A strict-correlation bound on the ground state of three electrons hopping on 9 sites of a square lattice

A finite lattice model has three spin-½ electrons, at most two per site. The sites are A (2,0), B (2,1), C (0,2), D (2,2), E (0,3), F (1,3), G (2,3), H (2,4), J (2,5):

      A
      B
  C   D
  E F G
      H
      J

The Coulomb pair energy 36/r is rounded to w = 36, 25, 18, 16, 13, 12, 11, 10, 9, 7 at squared distances r² = 1, 2, 4, 5, 8, 9, 10, 13, 16, 25. A pair on one site has w = 50. With n_i counting the particles on site i, the Hamiltonian is Ĥ = T + W, where W is the total repulsion and T hops with amplitude −t = −5 along the bonds AB, BD, CE, DG, EF, FG, GH, HJ. E₀ is its lowest eigenvalue.

Bounds are rounded outwards (lower ones down, upper ones up). Gaps come from the printed numbers.

The pair energies are
   A  B  C  D  E  F  G  H  J
A 50 36 13 18 10 11 12  9  7
B    50 16 36 13 16 18 12  9
C       50 18 36 25 16 13 10
D          50 16 25 36 18 12
E             50 36 18 16 13
F                50 36 25 16
G                   50 36 18
H                      50 36
J                         50

Upper bounds. Without hopping, a best configuration (list of occupied sites) is ACJ, with repulsion 13 + 7 + 10 = 30, so E₀ ≤ 30. A trial vector from diagonalizing 324 states of least |S_z| gives E₀ ≤ 16.58, with ⟨n⟩ = A 0.66, B 0.30, C 0.34, D 0.04, E 0.53, F 0.11, G 0.05, H 0.29, J 0.67 (rounding makes them total 2.99). Gaps are relative to the 13.42 that hopping gains.

Lower bounds. For any potential u, Ĥ = (T + Σ u_i n_i) + (W − Σ u_i n_i). The first part describes free fermions, and is at least the sum of its lowest filled levels, which are rounded down here. The second is classical, and is at least its minimum over the 156 configurations.
1. Take u = 0. The filled levels sum to −2·10.27 − 7.08 = −27.62. The classical minimum is 30, at ACJ (tied with AEJ). So E₀ ≥ 2.38 (gap 106%).
2. Take the mean field of the trial occupations, Σ_{j≠i} w_ij ⟨n_j⟩ + 25⟨n_i⟩, rounded and shifted: u = (0, 10, 9, 9, 8, 16, 10, 12, 1). The filled levels sum to −2·2.61 − 1.44 = −6.66. The classical minimum is 41 − 31 = 10, at BCH. So E₀ ≥ 3.34 (gap 98.7%).
3. Maximize over u, which is Kohn–Sham theory with the strictly correlated functional, and round: u = (0, 6, 3, 11, 3, 8, 11, 6, 0). The filled levels sum to −2·4.00 − 3.30 = −11.30. The classical minimum is 35 − 9 = 26, at ACH (tied with 10 others). So E₀ ≥ 14.70 (gap 14%).

Before u is rounded, mixtures of the free ground states and of the classical minima share one density, A 0.68, B 0.32, C 0.25, D 0.08, E 0.47, F 0.20, G 0.17, H 0.32, J 0.51 (uncertified). The gap of 1.88 has two sources: the trial vector lies 1.14 above step 3's sum of levels and 0.74 above its classical minimum. Eight of the vector's likeliest configurations are
configuration | repulsion W | Σu | W − Σu above its minimum | probability
AEJ | 10 + 7 + 13 = 30 | 3 | 1 | 0.228
ACJ | 13 + 7 + 10 = 30 | 3 | 1 | 0.142
BEJ | 13 + 9 + 13 = 35 | 9 | 0 | 0.111
AEH | 10 + 9 + 16 = 35 | 9 | 0 | 0.108
BCJ | 16 + 9 + 10 = 35 | 9 | 0 | 0.072
ACH | 13 + 9 + 13 = 35 | 9 | 0 | 0.071
AFJ | 11 + 7 + 16 = 34 | 8 | 0 | 0.059
BEH | 13 + 12 + 16 = 41 | 15 | 0 | 0.046

Changing the hopping, with u optimized anew and each gap relative to that hopping's gain:
t | E₀ ≥, with u = 0 | E₀ ≥, best u | E₀ ≤ | gap
1 | 24.4 | 28.4928 | 28.5082 | 1.0%
2 | 18.9 | 26.037 | 26.205 | 4.4%
5 | 2.3 | 14.70 | 16.58 | 14%
8 | −14.2 | 0.65 | 4.94 | 17%
20 | −80.4 | −60.56 | −50.27 | 13%
80 | −411.6 | −386.48 | −372.25 | 3.5%